Entropy of a four-state model with anisotropic exclusions on the square lattice

Each site of the infinite square lattice is in one of the states a, b, c, d. Neighbours along x may not form the pairs bd or cc, and neighbours along y may not form the pairs ad, bb, bc, cc or dd, in either order. All allowed configurations have weight 1. Bound κ = lim Z^(1/N), where Z sums these weights on a rectangle of N sites with free boundaries. The entropy per site is ln κ.

Bounds are rounded outwards (lower ones down, upper ones up), and the gaps between them come from the printed numbers.

Let λₙ and μₙ be the growth factors of Z per row on an open strip and on a cylinder, with rows of n sites along x. Building Z column by column instead uses a matrix S that is symmetric, because the weights are mirror symmetric. Rayleigh's principle for S, with half of a strip as trial vector, gives κ^(n−m) ≥ λₙ/λₘ for odd m < n, and tr Sⁿ gives κⁿ ≤ μₙ for even n (Calkin–Wilf).

Each growth factor is the top eigenvalue of a transfer matrix T. Rows equivalent under spatial symmetry form one class, as do those joined by a slash, which continue alike. Entry (i, j) sums the weights of all rows of class j that can follow one of class i. Rows that are forbidden, or that nothing can follow, are left out.

Strip of 1, on a, b/c, d: T = [1 2 0; 1 0 1; 0 2 0] has the characteristic factor x³ − x² − 4x + 2, so λ₁ ≈ 2.3429.
Strip of 2, on aa, ab/ac, ad, bb/bc, cd, dd: T = [1 4 0 3 0 0; 1 2 1 0 1 0; 0 2 0 3 0 0; 1 0 2 0 0 1; 0 2 0 0 1 0; 0 0 0 3 0 0] maps (32, 20, 17, 15, 10, 9) to (157, 99, 85, 75, 50, 45), so 157/32 ≤ λ₂ ≤ 45/9. Numerically, λ₂ ≈ 4.9580. Closing it changes nothing, so μ₂ = λ₂.
Strip of 3, on aaa, aab/aac, aad, aba/aca, abb/abc/acb, acd, ada, adc, add, bab/bac/cac, bad/cad, bbb/bbc/bcb/cbc, bcd, cdc, cdd, dad, dcd, ddd: T = [1 4 0 2 6 0 0 0 0 4 0 5 0 0 0 0 0 0; 1 2 1 2 3 1 0 0 0 0 2 0 1 0 0 0 0 0; 0 2 0 0 3 0 0 0 0 4 0 5 0 0 0 0 0 0; 1 4 0 0 0 0 1 2 0 4 0 0 0 1 0 0 0 0; 1 2 1 0 0 0 1 1 1 0 2 0 0 0 1 0 0 0; 0 2 0 0 0 0 0 1 0 4 0 0 0 1 0 0 0 0; 0 0 0 2 6 0 0 0 0 0 0 5 0 0 0 0 0 0; 0 0 0 2 3 1 0 0 0 0 0 0 1 0 0 0 0 0; 0 0 0 0 3 0 0 0 0 0 0 5 0 0 0 0 0 0; 1 0 2 2 0 2 0 0 0 0 0 0 0 0 0 1 1 0; 0 2 0 0 3 0 0 0 0 0 2 0 1 0 0 0 0 0; 1 0 2 0 0 0 1 0 2 0 0 0 0 0 0 1 0 1; 0 2 0 0 0 0 0 1 0 0 2 0 0 0 1 0 0 0; 0 0 0 2 0 2 0 0 0 0 0 0 0 0 0 0 1 0; 0 0 0 0 3 0 0 0 0 0 0 0 1 0 0 0 0 0; 0 0 0 0 0 0 0 0 0 4 0 5 0 0 0 0 0 0; 0 0 0 0 0 0 0 0 0 4 0 0 0 1 0 0 0 0; 0 0 0 0 0 0 0 0 0 0 0 5 0 0 0 0 0 0] maps (56, 34, 31, 34, 24, 18, 29, 16, 16, 23, 18, 19, 12, 11, 8, 18, 10, 9) to (591, 361, 327, 356, 260, 187, 307, 170, 167, 250, 188, 206, 128, 114, 84, 187, 103, 95), so 103/10 ≤ λ₃ ≤ 250/23. Numerically, λ₃ ≈ 10.635.
Cylinder of 3, on aaa, aab/aac, aad, abb/abc, acd, add, bbb/bbc, cdd, ddd: T = [1 6 0 9 0 0 4 0 0; 1 4 1 3 2 0 0 0 0; 0 2 0 6 0 0 4 0 0; 1 2 2 0 2 1 0 1 0; 0 2 0 3 1 0 0 0 0; 0 0 0 3 0 0 4 0 0; 1 0 3 0 0 3 0 0 1; 0 0 0 3 0 0 0 0 0; 0 0 0 0 0 0 4 0 0] maps (47, 27, 25, 20, 13, 13, 17, 6, 7) to (457, 266, 242, 196, 127, 128, 168, 60, 68), so 242/25 ≤ μ₃ ≤ 60/6. Numerically, μ₃ ≈ 9.7962.

Each eigenvalue lies between a Rayleigh quotient and the largest ratio (Tv)ᵢ/vᵢ of a positive vector (Collatz–Wielandt), and what follows uses those enclosures unrounded, or the exact values. The table takes the best m, and gives the least gap so far in ln κ over the entropy, Δ ≈ 0.762 per site. The time at n = 5 includes finding μ₅.
n | m | κ ≥ | κ ≤ | gap/Δ | time
2 | 1 | 2.1161 | 2.2267 | 6.7% | <0.01 s
3 | 1 | 2.1305 | – | 5.8% | <0.01 s
4 | 3 | 2.1418 | 2.1459 | 0.25% | <0.01 s
5 | 3 | 2.1421 | – | 0.23% | 0.01 s
6 | 5 | 2.14231 | 2.14261 | 0.018% | 0.06 s
7 | 5 | 2.14231 | – | 0.018% | 0.06 s
8 | 7 | 2.142322 | 2.142355 | 0.0020% | 2 s
9 | 7 | 2.142322 | – | 0.0020% | 2 s

Parity matters here: λ₃/λ₂ = 2.1450 exceeds κ and μ₃^(1/3) = 2.1397 is below κ. The trial vector may also weight the states a, b, c, d along each side of the strip: (8, 7, 6, 7) lifts √(λ₃/λ₁) from 2.1305 to 2.1413, and (7, 6, 5, 6) lifts √(λ₅/λ₃) from 2.142108 to 2.142315. Strips and cylinders with rows along y give 2.141 ≤ κ ≤ 2.177 up to n = 6.

Altogether 2.142322 ≤ κ ≤ 2.142355, so 0.761890 ≤ ln κ ≤ 0.761906. With activities exp(∓0.01) for state a, μ₈ gives κ ≤ 2.130752 and κ ≤ 2.154074. By convexity, with κ ≥ 2.142322, its share ρ of the sites obeys 0.5415 ≤ ρ ≤ 0.5471.